Weighted clusters for the spin-1 Heisenberg model on the doubled face-centred cubic lattice, J = (−0.4, 1)

Spins 1 sit on the infinite doubled face-centred cubic lattice (two copies, or layers, joined site by site). Its 3D cell has two sites (A1, A2), and A1(1,0,0) is A1 shifted by (1,0,0) cells. Each cell's 13 bonds form two symmetry classes:
class 1, J₁ = −0.4: A1–A1(1,0,0), A1–A1(0,1,0), A1–A1(0,0,1), A1–A1(1,−1,0), A1–A1(1,0,1), A1–A1(0,1,1), A2–A2(1,0,0), A2–A2(0,1,0), A2–A2(0,0,1), A2–A2(1,−1,0), A2–A2(1,0,1), A2–A2(0,1,1) (in a layer, making separate nets)
class 2, J₂ = 1: A1–A2 (rungs, making dimers)
H = Σ J Sᵢ·Sⱼ counts each bond once, with ħ = 1. Bound the ground-state energy per site, e.

Bounds are rounded outwards (lower ones down, upper ones up), and a tiny safety margin can shift even round values. Gaps and percentages come from the printed numbers.

Let c₁, c₂ be the means of ⟨S·S⟩ over each class. Then e = −2.4 c₁ + 0.5 c₂. Adding angular momenta shows −c₁ ≥ −1 on a bond and c₂ ≥ −2 on a bond. Multiplying by 2.4 and 0.5 and summing gives e ≥ −3.4000.

Any state bounds e from above. These repeat a unit along the given cell vectors, perhaps with commuting or disjoint gates on top, so that interval arithmetic can evaluate them on the infinite lattice.
optimized unit | repeated by | e ≤
two unentangled spins | (1,0,0) (0,1,0) (0,0,1) | −2.9 + 10⁻⁶
two spins with 13 commuting gates exp(−iθSᶻSᶻ), one a bond, in local axes | (1,0,0) (0,1,0) (0,0,1) | −2.9469
one 10-site cluster | (1,0,2) (1,−1,−1) (0,2,1) | −2.9481
one 10-site cluster joined by two 3-site and two 2-site gates | (1,0,2) (1,−1,−1) (0,2,1) | −2.9481

For Anderson's cluster bound, spread one cell's total couplings, −4.8 for c₁ and 1 for c₂, over the matching terms in a cluster, to make an operator W. Averaged over its symmetry copies, ⟨W⟩ = 2e in the ground state, so e ≥ λ/2 for its lowest eigenvalue λ. The weights can be tuned, and other terms added with weights that cancel over equivalent places, since neither changes that average. These are six of 29 clusters tried with tuned weights, each the best trade-off of bound and simplicity in its size range, except V, picked as a weaker contrast:
I, a class-1 bond with one of its 20 neighbours: A1, A1(1,0,0), A2
II, a class-1 tetrahedron with one of its 28 neighbours: A1, A1(1,0,0), A1(0,1,0), A1(0,0,−1), A2(1,0,0)
III, a class-1 bond with five of its 20 neighbours: A1, A1(1,0,0), A2, A1(0,1,0), A1(0,0,−1), A1(1,−1,0), A1(1,0,1)
IV, a class-1 bond with six of its 20 neighbours: A1, A1(1,0,0), A2, A2(1,0,0), A1(0,1,0), A1(0,0,−1), A1(1,−1,0), A1(1,0,1)
V, a class-1 tetrahedron with four of its 28 neighbours: A1, A1(1,0,0), A1(0,1,0), A1(0,0,−1), A2, A2(1,0,0), A2(0,1,0), A2(0,0,−1)
VI, a class-1 bond with eight of its 20 neighbours: A1, A1(1,0,0), A2, A2(1,0,0), A1(−1,0,0), A1(2,0,0), A1(0,1,0), A1(0,0,−1), A1(1,−1,0), A1(1,0,1)

The table has certified lower bounds on e, with the number of free weights in brackets. The gap is from a row's best bound to the best trial state's energy, relative to that energy's magnitude, 2.9481.
cluster | sites | bonds by class | equal weights | tuned weights | added pair terms | added four-site terms | gap | seconds
I | 3 | 1+1 | −3.1698 | none free | none free | not run | 7.5% | <0.1
II | 5 | 6+1 | −3.1085 | −3.0592 (1) | −3.0592 (2) | none free | 3.8% | 0.1
III | 7 | 11+1 | −3.0928 | −3.0266 (3) | −3.0260 (8) | −3.0259 (16) | 2.6% | 0.4
IV | 8 | 12+2 | −3.0447 | −3.0264 (3) | −3.0225 (8) | −3.0225 (13) | 2.5% | 0.8
V | 8 | 12+4 | −3.0592 | none free | none free | none free | 3.8% | <0.1
VI | 10 | 14+2 | −3.0317 | −3.0136 (4) | −3.0053 (14) | not run | 1.9% | 7
On VI, tuned weights close 22% of the gap from −3.0317 and added pair terms 9.9%. The 7 sites of III beat the 8 of V by 0.0333.

Number the sites of III from 1 to 7. Each row's terms share its weight evenly.
for | terms | equal weight | mean in a ground state of that W | tuned weight
c₁ | 1–2 | −24/55 | 0.929 | −1.5
c₁ | 1–4, 1–5, 1–6, 1–7 | −96/55 | 0.929 | −5.47
c₁ | 2–4, 2–5, 2–6, 2–7 | −96/55 | 1.000 | 1.14
c₁ | 4–5, 6–7 | −48/55 | 1.000 | 1.03
c₂ | 1–3 | 1 | −1.540 | 1
Equal weights let c₁ be 0.929 on 1–4 but 1.000 on the equivalent 4–5. Tuning gives these two terms the weights −1.4 and 0.52, and both means become 0.984 in a mixture of the tuned W's lowest states. For total Sᶻ = 3, 4, 5, 6, 7, W's lowest levels are −6.0531, −6.0531, −6.0531, −5.0772, −3.8000, and no other sector goes below the least of them. With these rounded weights, interval Cholesky factorization proves W ≥ −6.0532, so e ≥ −3.0266.

The best lower bound is the table's entry for VI with added pair terms, whose certificate isn't printed. So −3.0053 ≤ e ≤ −2.9481, which is 0.0481 to 0.1053 below the unentangled state's −2.9. Quantum Monte Carlo on 1024 sites at temperature 1/20 gives an uncertified −2.9544 ± 0.0008, 89% of the way from the lower bound to the upper.
uncertified mean | optimum of cluster VI | best trial state | difference × coefficient in e
c₁ | 0.9836 | 0.9819 | 0.0041
c₂ | −1.2892 | −1.1829 | 0.0532
The last column adds up to 0.0573, which differs from cluster VI's gap of 0.0572 owing to rounding.

Retuning cluster IV, without added terms, at other values of J₁ gives these bounds, beside its uncertified means:
J₁ | e ≥ | c₁ | c₂
−1 | −6.6018 | 1.00 | −1.24
−0.8 | −5.4061 | 1.00 | −1.25
−0.6 | −4.2131 | 0.99 | −1.28
−0.2 | −1.8613 | 0.95 | −1.45
0 | −1.0001 | 0.00 | −2.00
0.4 | −1.9679 | −0.51 | −1.49
Used as a trial state at another J₁, the original ground state has energy e + (6c₁)(J₁ + 0.4), which can't be below that row's bound. Since e ≤ −2.9481, J₁ = −0.2 gives c₁ ≥ (−1.8613 + 2.9481)/1.2 ≥ 0.905.